# Second-order perturbation theory made rigorous with dressed annihilators: 6 electrons in 4 orbitals of [CH₃O···H···H]⁻ with H1 1.01 Å from O and 1.48 Å from H7

The reacting complex [CH₃O···H···H]⁻, with H1 1.01 Å from O and 1.48 Å from H7, in a straight line. We keep 6 electrons in 4 localized RHF/cc-pVDZ orbitals, and freeze the other 14. Filled in the mean field: 1 = σ(H1–O), 2 = p(O), 3 = s(H7). Empty: 4 = σ*(H1–O).

H = Σ h_pq E_pq + ½ Σ (pq|rs) (E_pq E_rs − δ_qr E_ps), where E_pq = a†_p↑ a_q↑ + a†_p↓ a_q↓. It is defined by these rounded integrals, in millihartree, with h_pq = h_qp and (pq|rs) = (qp|rs) = (rs|pq). Any others are zero.
h11 = −3364, h22 = −2706, h33 = −1541, h44 = −1951, h13 = −27, h14 = 290, h34 = −238
(11|11) = 871, (11|22) = 659, (11|33) = 279, (11|44) = 669, (22|22) = 748, (22|33) = 219, (22|44) = 502, (33|33) = 499, (33|44) = 361, (44|44) = 640
(12|12) = 64, (13|13) = 8, (14|14) = 155, (23|23) = 1, (24|24) = 20, (34|34) = 56
(11|13) = −16, (11|14) = −104, (11|34) = 98, (22|13) = −25, (22|14) = −152, (22|34) = 70, (33|13) = 9, (33|14) = 48, (33|34) = −62, (44|13) = 9, (44|14) = 9, (44|34) = 70
(12|23) = −4, (12|24) = −28, (13|14) = 32, (13|34) = 5, (23|24) = 4

Proved bounds are rounded outwards, and the gaps between them come from the printed numbers. Means, estimates and other approximate numbers below are rounded one at a time, so a list of them can miss its exact total in the last digit, and one that shows as zero may just be small.

The aim is to bound the lowest energy E of 6 electrons from below. The plan, which follows Hastings, is to square operators that annihilate the ground state to first order in the repulsion. Write E12 for E_pq with p = 1 and q = 2, n1 = E11, T12 = E12 + E21, a1 = a_1↑ and |A|² = A†A.

## Normal order about the mean field

The mean-field determinant Φ = |2220⟩ has the energy −8622, which is worked out below. Let i and j run over its filled orbitals and a and b over its empty ones, and count holes and excited electrons by x1 = 2 − n1, x2 = 2 − n2, x3 = 2 − n3 and x4 = n4. Then
H = −8622 + F + V + V† + W,
where V = ½ Σ (ia|jb) E_ai E_bj excites two electrons:
V = 77.5 E41² + 10 E42² + 28 E43²
W is the rest of the repulsion, written with operators X_pq (p ≤ q) that give zero on Φ: the de-excitations E_ia, the T_ij and T_ab, and δn_p, which is n_p less its value in Φ. It is Σ (pq|rs) X_pq† X_rs, with a factor ½ on each term in which neither X is a de-excitation. That leaves a one-electron operator F. It is the Fock operator, measured from Φ,
689 x1 + 267 x2 + 55 x3 + 882 x4 − 80 T13 + T14
less the self-repulsion that W gives to a single hole or excited electron, which is ½ Σ_k (ik|kj) or ½ Σ_c (ac|cb), summed over the orbitals on its own side:
F = 217.5 x1 − 139.5 x2 − 199 x3 + 562 x4 − 85.5 T13 + T14

## A trial state

H is small enough to diagonalize numerically, so we use the ground state and its energy to choose a short trial state, allowing up to seven configurations and 26 determinants in all. For an upper bound, mix these configurations, where |2220⟩ means a†_1↑ a†_1↓ a†_2↑ a†_2↓ a†_3↑ a†_3↓ acting on the vacuum, and so on:
φ1 = |2220⟩
φ2 = |0222⟩
φ3 = |2202⟩
The determinant |2220⟩ has the energy −2·3364 − 2·2706 − 2·1541 + 871 + 748 + 499 + 4·659 + 4·279 + 4·219 − 2·64 − 2·8 − 2·1 = −8622. By the Slater–Condon rules, the lower triangle of ⟨φi|H + 8622|φj⟩ is
φ1: 0
φ2: 155, 2287
φ3: 56, 8, 1681
Take ψ = 100 φ1 − 7 φ2 − 3 φ3. Then ⟨ψ|H + 8622|ψ⟩ = −123072 and ⟨ψ|ψ⟩ = 10058, so E ≤ −8622 − 123072/10058 ≤ −8634.2.

For comparison, second-order perturbation theory lowers the energy by Σ (ia|jb)(2 (ia|jb) − (ib|ja))/(ε_a + ε_b − ε_i − ε_j). With the diagonal of the Fock matrix as ε, and one term for each set of orbitals, that is 24025/3142 + 400/2298 + 3136/1874 ≈ 9.5. It is an estimate, and not a bound in either direction.

## Dropping the rest of the repulsion

W gives zero on Φ, so dropping it costs nothing at first order. But it has to be nonnegative, and the factor ½, or the rounding of the integrals, can spoil that. Here T12² has the coefficient 32, |E24|² has 20 and each of their cross terms −28, whose square is more than the product. Add a little of some |X|², and pay for that out of F, using |E_ia|² ≤ x_i + x_a, δn_p² ≤ 2 x_p, and T_pq² ≤ 2 x_p + 2 x_q for two filled or two empty orbitals. Where W has some to spare, it can give to F instead, because an integer q has q² ≥ ±q. We tune these amounts numerically for the best bound, together with the weights of the squares in the next section.

Since the δn add up to zero, δn4 can be eliminated, and an exact Cholesky factorization of the coefficients then shows that
W + 9 δn1² + 88 δn2² + 8 T13² + 37|E14|² + 2 T23² + 7|E24|² + 51|E34|² − 36(δn1 + δn4)² ≥ 0.
Use (δn1 + δn4)² ≥ −x1 + x4. The terms after W are at most 107 x1 + 187 x2 + 71 x3 + 59 x4, which comes out of F.

## Dressing the annihilators

To first order the ground state is (1 − ½ Σ t_iajb E_ai E_bj) Φ, for some amplitudes t. To that order it is annihilated by a_a + θ_a and by a_i† + θ_i, where
θ_a = Σ t_iajb a_i E_bj (summed over i, j, b) and θ_i = −Σ t_iajb a_a† E_bj (summed over a, j, b).
Square each of these with a weight w_p, and add its partner w_p |θ_p†|², and the same for spin down. The squares contain w_p x_p, which comes out of F. Their cross terms add up to exactly V + V† if
t_iajb = (ia|jb)/(w_i + w_a + w_j + w_b).
What remains is the anticommutator w_p (θ†θ + θθ†), in which the partner has cancelled the terms with six fermion operators. To bound it, expand θ = Σ c_m m, where each m is a different product of three operators that create holes or excited electrons. Each m†m + mm† is at most 1. If m and m′ have no factor in common, m† anticommutes with m′. If they share one or two factors, their cross terms are at most ½ |c c′| or |c c′| times the number of holes and excited electrons in the spin orbitals that they don't share.

The constants add up to the second-order formula with w_a in place of ε_a and −w_i in place of ε_i, so the weights should be as large as F allows. Its coefficients of x, after paying for W, are (110.5, −326.5, −270, 503). There are as many holes as excited electrons, so a chemical potential can move any amount from one side to the other. Only the sums w_i + w_a matter, and the tightest limit is about w2 + w4 ≤ 176.5. It can be worth exceeding a limit, but then the leftover one-electron operator goes negative, and that is paid for below. To avoid that, some must also be kept back for the cross terms, and a term b T_pq between two filled or two empty orbitals needs the amounts kept back from them to have a product of about b² or more. We alternate between tuning and adjusting what is kept back for the cross terms, and stop after three adjustments. Tuning the weights numerically, together with the changes to W, gives
w1 = 426, w2 = 96, w3 = 78, w4 = 78
The second-order formula then gives 24025/1008 + 400/348 + 3136/312 ≈ 35.0.
With Σ for the sum over the two spins, and rounding up,
θ1 = −(155/1008) a4†E41
426 Σ (θ1†θ1 + θ1θ1†) ≤ 20.2
θ2 = −(20/348) a4†E42
96 Σ (θ2†θ2 + θ2θ2†) ≤ 0.7
θ3 = −(56/312) a4†E43
78 Σ (θ3†θ3 + θ3θ3†) ≤ 5.1
θ4 = (155/1008) a1E41 + (20/348) a2E42 + (56/312) a3E43
78 Σ (θ4†θ4 + θ4θ4†) ≤ 9.3 + 2.9 x1 + 1.5 x2 + 3 x3

Subtracting all this leaves the one-electron operator
−318.4 x1 − 424 x2 − 351 x3 + 425 x4 − 85.5 T13 + T14
It is zero in Φ. Filling the lowest eigenvectors of its matrix, with their eigenvalues bounded in exact arithmetic, shows that it is never below −0.3. Hence
E ≥ −8622 − 20.2 − 0.7 − 5.1 − 9.3 − 0.3 = −8657.6

The lower bound is at most 23.4 below the upper bound. Evaluating each nonnegative part in ψ shows where that slack lies.

| part | slack |
| --- | --- |
| the squares of the dressed operators | 15.1 |
| their partners | 0.1 |
| the bounds on the anticommutators | 0.4 |
| the dropped W, and the bounds on the terms added to it | 6.3 |
| the leftover one-electron operator | 1.5 |

We also tried keeping parts of |E14|² and |E34|² back from W and dressing them too, but tuning showed that little or nothing is worth keeping, so we stay with the simpler proof. For such a try we roughly estimate each de-excitation's gain, and take up to four, in the order of their orbitals, from those whose estimates are over 8% of the largest.

## Result

So −8657.6 ≤ E ≤ −8634.2 is proved for this Hamiltonian. The window is 23.4 millihartree wide, against the 12.2 by which the upper bound lies below the mean-field determinant. Diagonalizing in floating point gives E ≈ −8634.5, which isn't part of the proof.

# The same method for 6 electrons in 4 orbitals of [CH₃O···H···H]⁻ with H1 1.08 Å from O and 1.17 Å from H7

The reacting complex [CH₃O···H···H]⁻, with H1 1.08 Å from O and 1.17 Å from H7, in a straight line. We keep 6 electrons in 4 localized RHF/cc-pVDZ orbitals, and freeze the other 14. Filled in the mean field: 1 = σ(H1–O), 2 = p(O), 3 = σ(H1–H7). Empty: 4 = σ*(O–H1–H7).

H = Σ h_pq E_pq + ½ Σ (pq|rs) (E_pq E_rs − δ_qr E_ps), where E_pq = a†_p↑ a_q↑ + a†_p↓ a_q↓. It is defined by these rounded integrals, in millihartree, with h_pq = h_qp and (pq|rs) = (qp|rs) = (rs|pq). Any others are zero.
h11 = −3334, h22 = −2710, h33 = −1722, h44 = −1911, h13 = −107, h14 = −274, h34 = 280
(11|11) = 858, (11|22) = 658, (11|33) = 314, (11|44) = 636, (22|22) = 742, (22|33) = 242, (22|44) = 475, (33|33) = 522, (33|44) = 429, (44|44) = 638
(12|12) = 63, (13|13) = 12, (14|14) = 144, (23|23) = 1, (24|24) = 17, (34|34) = 79
(11|13) = −2, (11|14) = 112, (11|34) = −111, (22|13) = −19, (22|14) = 148, (22|34) = −76, (33|13) = 14, (33|14) = −61, (33|34) = 57, (44|13) = 26, (44|14) = −23, (44|34) = −74
(12|23) = −4, (12|24) = 26, (13|14) = −35, (13|34) = −15, (14|34) = 2, (23|24) = −4

The aim is to bound the lowest energy E of 6 electrons from below.

## Normal order about the mean field

The mean-field determinant Φ = |2220⟩ has the energy −8706, which is worked out below. Let i and j run over its filled orbitals and a and b over its empty ones, and count holes and excited electrons by x1 = 2 − n1, x2 = 2 − n2, x3 = 2 − n3 and x4 = n4. Then
H = −8706 + F + V + V† + W,
where V = ½ Σ (ia|jb) E_ai E_bj excites two electrons:
V = 72 E41² + 2 E41E43 + 8.5 E42² + 39.5 E43²
W is the rest of the repulsion, written with operators X_pq (p ≤ q) that give zero on Φ: the de-excitations E_ia, the T_ij and T_ab, and δn_p, which is n_p less its value in Φ. That leaves a one-electron operator F. It is the Fock operator, measured from Φ,
607 x1 + 232 x2 + 101 x3 + 929 x4 − 129 T13 + T14 + 2 T34
less the self-repulsion that W gives to a single hole or excited electron, which is ½ Σ_k (ik|kj) or ½ Σ_c (ac|cb), summed over the orbitals on its own side:
F = 140.5 x1 − 171 x2 − 166.5 x3 + 610 x4 − 125 T13 + T14 + 2 T34

## A trial state

H is small enough to diagonalize numerically, so we use the ground state and its energy to choose a short trial state, allowing up to seven configurations and 26 determinants in all. For an upper bound, mix these configurations, where |2220⟩ means a†_1↑ a†_1↓ a†_2↑ a†_2↓ a†_3↑ a†_3↓ acting on the vacuum, and so on:
φ1 = |2220⟩
φ2 = |0222⟩
φ3 = |2202⟩
The determinant |2220⟩ has the energy −2·3334 − 2·2710 − 2·1722 + 858 + 742 + 522 + 4·658 + 4·314 + 4·242 − 2·63 − 2·12 − 2·1 = −8706. By the Slater–Condon rules, the lower triangle of ⟨φi|H + 8706|φj⟩ is
φ1: 0
φ2: 144, 2312
φ3: 79, 12, 1662
Take ψ = 50 φ1 − 3 φ2 − 2 φ3. Then ⟨ψ|H + 8706|ψ⟩ = −31400 and ⟨ψ|ψ⟩ = 2513, so E ≤ −8706 − 31400/2513 ≤ −8718.4.

For comparison, second-order perturbation theory lowers the energy by Σ (ia|jb)(2 (ia|jb) − (ib|ja))/(ε_a + ε_b − ε_i − ε_j). With the diagonal of the Fock matrix as ε, and one term for each set of orbitals, that is 20736/3072 + 8/2566 + 289/2322 + 6241/2060 ≈ 9.9.

## Dropping the rest of the repulsion

W gives zero on Φ, so dropping it costs nothing at first order. But it has to be nonnegative, and the factor ½, or the rounding of the integrals, can spoil that. Here T12² has the coefficient 31.5, |E24|² has 17 and each of their cross terms 26, whose square is more than the product. Add a little of some |X|², and pay for that out of F, using |E_ia|² ≤ x_i + x_a, δn_p² ≤ 2 x_p, and T_pq² ≤ 2 x_p + 2 x_q for two filled or two empty orbitals. Where W has some to spare, it can give to F instead, because an integer q has q² ≥ ±q.

Since the δn add up to zero, δn4 can be eliminated, and an exact Cholesky factorization of the coefficients then shows that
W + 17 δn1² + 92 δn2² + 4 δn3² + 6 T13² + 58|E14|² + 2 T23² + 8|E24|² + 48|E34|² − 8 δn4² ≥ 0.
The terms after W are at most 104 x1 + 196 x2 + 72 x3 + 106 x4, which comes out of F.

## Dressing the annihilators

The constants add up to the second-order formula with w_a in place of ε_a and −w_i in place of ε_i, so the weights should be as large as F allows. Its coefficients of x, after paying for W, are (36.5, −367, −238.5, 504). Only the sums w_i + w_a matter, and the tightest limit is about w2 + w4 ≤ 137. It can be worth exceeding a limit, but then the leftover one-electron operator goes negative, and that is paid for below. Tuning the weights numerically, together with the changes to W, gives
w1 = 309, w2 = 67, w3 = 89, w4 = 67
The second-order formula then gives 20736/752 + 8/532 + 289/268 + 6241/312 ≈ 48.7.
With Σ for the sum over the two spins, and rounding up,
θ1 = −(144/752) a4†E41 − (2/532) a4†E43
309 Σ (θ1†θ1 + θ1θ1†) ≤ 22.7 + 0.3 x1 + 0.3 x3
θ2 = −(17/268) a4†E42
67 Σ (θ2†θ2 + θ2θ2†) ≤ 0.6
θ3 = −(2/532) a4†E41 − (79/312) a4†E43
89 Σ (θ3†θ3 + θ3θ3†) ≤ 11.5 + 0.1 x1 + 0.1 x3
θ4 = (144/752) a1E41 + (2/532) a1E43 + (17/268) a2E42 + (2/532) a3E41 + (79/312) a3E43
67 Σ (θ4†θ4 + θ4θ4†) ≤ 14.1 + 4.4 x1 + 2 x2 + 4.6 x3

Subtracting all this leaves the one-electron operator
−277.3 x1 − 436 x2 − 332.5 x3 + 437 x4 − 125 T13 + T14 + 2 T34
It is zero in Φ. Filling the lowest eigenvectors of its matrix, with their eigenvalues bounded in exact arithmetic, shows that it is never below −0.5. Hence
E ≥ −8706 − 22.7 − 0.6 − 11.5 − 14.1 − 0.5 = −8755.4

The lower bound is at most 37.0 below the upper bound.

| part | slack |
| --- | --- |
| the squares of the dressed operators | 28.1 |
| their partners | 0.2 |
| the bounds on the anticommutators | 0.4 |
| the dropped W, and the bounds on the terms added to it | 6.3 |
| the leftover one-electron operator | 2.0 |

We also tried keeping parts of |E14|² and |E34|² back from W and dressing them too, but tuning showed that little or nothing is worth keeping, so we stay with the simpler proof.

## Result

So −8755.4 ≤ E ≤ −8718.4 is proved for this Hamiltonian. The window is 37.0 millihartree wide, against the 12.4 by which the upper bound lies below the mean-field determinant. Diagonalizing in floating point gives E ≈ −8718.9, which isn't part of the proof.

# The same method for the π electrons of trans-dichloroethylene

trans-dichloroethylene (C₂H₂Cl₂, SMILES Cl/C=C/Cl, with its heavy atoms numbered from the left). Bond lengths in Å: C2–C3 1.32. We keep 6 electrons in 4 localized RHF/6-31G orbitals, and freeze the other 42. Filled in the mean field: 1 = p(Cl1), 2 = p(Cl4), 3 = π(C2–C3). Empty: 4 = π*(C2–C3).

H = Σ h_pq E_pq + ½ Σ (pq|rs) (E_pq E_rs − δ_qr E_ps), where E_pq = a†_p↑ a_q↑ + a†_p↓ a_q↓. It is defined by these rounded integrals, in millihartree, with h_pq = h_qp and (pq|rs) = (qp|rs) = (rs|pq). Any others are zero.
h11 = −1720, h22 = −1720, h33 = −1845, h44 = −1541, h12 = 18, h13 = −57, h14 = −35, h23 = −57, h24 = 35
(11|11) = 521, (11|22) = 125, (11|33) = 233, (11|44) = 243, (22|22) = 521, (22|33) = 233, (22|44) = 243, (33|33) = 465, (33|44) = 466, (44|44) = 487
(13|13) = 4, (14|14) = 14, (23|23) = 4, (24|24) = 14, (34|34) = 141
(11|12) = 2, (11|13) = 7, (11|14) = −47, (11|23) = −7, (11|24) = −18, (11|34) = 40, (22|12) = 2, (22|13) = −7, (22|14) = 18, (22|23) = 7, (22|24) = 47, (22|34) = −40, (33|12) = −6, (33|13) = −1, (33|14) = 35, (33|23) = −1, (33|24) = −35, (44|12) = −6, (44|13) = −1, (44|14) = 35, (44|23) = −1, (44|24) = −35
(12|14) = −2, (12|24) = 2, (13|23) = −3, (13|24) = −1, (13|34) = 21, (14|23) = 1, (14|24) = −3, (14|34) = −7, (23|34) = −21, (24|34) = −7

The aim is to bound the lowest energy E of 6 electrons from below.

## Normal order about the mean field

The mean-field determinant Φ = |2220⟩ has the energy −6715, which is worked out below. Let i and j run over its filled orbitals and a and b over its empty ones, and count holes and excited electrons by x1 = 2 − n1, x2 = 2 − n2, x3 = 2 − n3 and x4 = n4. Then
H = −6715 + F + V + V† + W,
where V = ½ Σ (ia|jb) E_ai E_bj excites two electrons:
V = 7 E41² − 3 E41E42 − 7 E41E43 + 7 E42² − 7 E42E43 + 70.5 E43²
W is the rest of the repulsion, written with operators X_pq (p ≤ q) that give zero on Φ: the de-excitations E_ia, the T_ij and T_ab, and δn_p, which is n_p less its value in Φ. That leaves a one-electron operator F. It is the Fock operator, measured from Φ,
487 x1 + 487 x2 + 456 x3 + 194 x4 + 13 T12 − 65 T13 + T14 − 65 T23 − T24
less the self-repulsion that W gives to a single hole or excited electron, which is ½ Σ_k (ik|kj) or ½ Σ_c (ac|cb), summed over the orbitals on its own side:
F = 224.5 x1 + 224.5 x2 + 219.5 x3 − 49.5 x4 + 13.5 T12 − 62 T13 + T14 − 62 T23 − T24

## A trial state

H is small enough to diagonalize numerically, so we use the ground state and its energy to choose a short trial state, allowing up to seven configurations and 26 determinants in all. For an upper bound, mix these configurations, where |↑2↓2⟩ means a†_1↑ a†_2↑ a†_2↓ a†_3↓ a†_4↑ a†_4↓ acting on the vacuum, and so on:
φ1 = |2220⟩
φ2 = |2202⟩
φ3 = |2↑↓2⟩ − |2↓↑2⟩ + |↑2↓2⟩ − |↓2↑2⟩
The determinant |2220⟩ has the energy −2·1720 − 2·1720 − 2·1845 + 521 + 521 + 465 + 4·125 + 4·233 + 4·233 − 2·4 − 2·4 = −6715. By the Slater–Condon rules, the lower triangle of ⟨φi|H + 6715|φj⟩ is
φ1: 0
φ2: 141, 670
φ3: 28, −236, 3116
Take ψ = 50 φ1 − 10 φ2 − φ3. Then ⟨ψ|H + 6715|ψ⟩ = −78404 and ⟨ψ|ψ⟩ = 2604, so E ≤ −6715 − 78404/2604 ≤ −6745.1.

For comparison, second-order perturbation theory lowers the energy by Σ (ia|jb)(2 (ia|jb) − (ib|ja))/(ε_a + ε_b − ε_i − ε_j). With the diagonal of the Fock matrix as ε, and one term for each set of orbitals, that is 196/1362 + 18/1362 + 98/1331 + 196/1362 + 98/1331 + 19881/1300 ≈ 15.7.

## Dropping the rest of the repulsion

W gives zero on Φ, so dropping it costs nothing at first order. But it has to be nonnegative, and the factor ½, or the rounding of the integrals, can spoil that. Here T13² has the coefficient 2, |E34|² has 141 and each of their cross terms 21, whose square is more than the product. Add a little of some |X|², and pay for that out of F, using |E_ia|² ≤ x_i + x_a, δn_p² ≤ 2 x_p, and T_pq² ≤ 2 x_p + 2 x_q for two filled or two empty orbitals. Where W has some to spare, it can give to F instead, because an integer q has q² ≥ ±q.

Since the δn add up to zero, δn4 can be eliminated, and an exact Cholesky factorization of the coefficients then shows that
W + 2 T12² + 4 T13² + 19|E14|² + 4 T23² + 19|E24|² − 28 δn1² − 28 δn2² − 4 δn3² − 5 δn4² ≥ 0.
The terms after W are at most 3 x1 + 3 x2 + 12 x3 + 33 x4, which comes out of F.

## Dressing the annihilators

The constants add up to the second-order formula with w_a in place of ε_a and −w_i in place of ε_i, so the weights should be as large as F allows. Its coefficients of x, after paying for W, are (221.5, 221.5, 207.5, −82.5). Only the sums w_i + w_a matter, and the tightest limit is about w3 + w4 ≤ 125. It can be worth exceeding a limit, but then the leftover one-electron operator goes negative, and that is paid for below. Tuning the weights numerically, together with the changes to W, gives
w1 = 9, w2 = 9, w3 = 76, w4 = 9
The second-order formula then gives 196/36 + 18/36 + 98/103 + 196/36 + 98/103 + 19881/170 ≈ 130.2.
That is about 4.3 times what the trial state gains, and the largest amplitude is about 0.83. These weights are too small for this construction to do well alone.

## Dressing the de-excitations too

The squares would vanish on the ground state, to first order, if their amplitudes were right. But moving the pair from 3 to 4 has t ≈ 0.83, against 0.20 in ψ, because its denominator is too small. The dropped W contains (ia|ia) |E_ia|², which repels the state in which both electrons have moved from i to a. So keep a part k |E_ia|² back from W, and dress it as well. Between the occupations (2, 0) and (0, 2) of i and a, |E_ia|² + t (E_ai² + E_ia²) + 2t² is at least the square 2 (t, 1)ᵀ(t, 1), and elsewhere it is nonnegative. That adds 2k to the denominator D = 2 w_i + 2 w_a of this one amplitude. If all of K = (ia|ia) could be kept, the gain would be K²/D − K²/(D + 2K).

| i → a | K | D | estimated gain |
| --- | --- | --- | --- |
| 1 → 4 | 14 | 36 | 2.4 |
| 2 → 4 | 14 | 36 | 2.4 |
| 3 → 4 | 141 | 170 | 73.0 |

But the more is kept, the more it costs to keep the rest of W nonnegative. In this step we consider only the de-excitations whose estimated gains are over 8% of the largest, and at most the first four of those. Try it for 3 → 4. Tuning everything again gives k = 48 for 3 → 4.

Since the δn add up to zero, δn4 can be eliminated, and an exact Cholesky factorization of the coefficients then shows that
W − 48|E34|² + 2 T12² + 8 T13² + 19|E14|² + 8 T23² + 19|E24|² − 14 δn1² − 14 δn2² − 4 δn3² − 5 δn4² − 7(δn3 + δn4)² ≥ 0.
Use (δn3 + δn4)² ≥ −x3 + x4. Apart from those kept back, the terms after W are at most 25 x1 + 25 x2 + 35 x3 + 26 x4, which comes out of F.

The weights from the same tuning are
w1 = 8, w2 = 8, w3 = 36, w4 = 8
for which the second-order formula gives 196/32 + 18/32 + 98/60 + 196/32 + 98/60 + 19881/184 ≈ 124.1.
With Σ for the sum over the two spins, and rounding up,
θ1 = −(14/32) a4†E41 + (3/32) a4†E42 + (7/60) a4†E43
8 Σ (θ1†θ1 + θ1θ1†) ≤ 3.5 + 0.8 x1 + 0.5 x2 + 0.5 x3
θ2 = (3/32) a4†E41 − (14/32) a4†E42 + (7/60) a4†E43
8 Σ (θ2†θ2 + θ2θ2†) ≤ 3.5 + 0.5 x1 + 0.8 x2 + 0.5 x3
θ3 = (7/60) a4†E41 + (7/60) a4†E42 − (141/184) a4†E43
36 Σ (θ3†θ3 + θ3θ3†) ≤ 44.3 + 3.8 x1 + 3.8 x2 + 6.5 x3
θ4 = (14/32) a1E41 − (3/32) a1E42 − (7/60) a1E43 − (3/32) a2E41 + (14/32) a2E42 − (7/60) a2E43 − (7/60) a3E41 − (7/60) a3E42 + (141/184) a3E43
8 Σ (θ4†θ4 + θ4θ4†) ≤ 16.7 + 10.6 x1 + 10.6 x2 + 12.8 x3
48 (|E34|² + (141/184)(E43² + E34²)) ≥ −56.4

Subtracting all this leaves the one-electron operator
175.8 x1 + 175.8 x2 + 128.2 x3 − 83.5 x4 + 13.5 T12 − 62 T13 + T14 − 62 T23 − T24
It is zero in Φ. Filling the lowest eigenvectors of its matrix, with their eigenvalues bounded in exact arithmetic, shows that it is never below −55.2. Hence
E ≥ −6715 − 3.5 − 3.5 − 44.3 − 16.7 − 56.4 − 55.2 = −6894.6

The lower bound is at most 149.5 below the upper bound.

| part | slack |
| --- | --- |
| the squares of the dressed operators | 41.5 |
| their partners | 2.2 |
| the bounds on the anticommutators | 2.4 |
| the dressed E34 | 31.9 |
| the dropped W, and the bounds on the terms added to it | 14.5 |
| the leftover one-electron operator | 56.9 |
| rounding of the total and of the rows above | 0.1 |

## Result

So −6894.6 ≤ E ≤ −6745.1 is proved for this Hamiltonian. The window is 149.5 millihartree wide, against the 30.1 by which the upper bound lies below the mean-field determinant. Diagonalizing in floating point gives E ≈ −6745.6, which isn't part of the proof.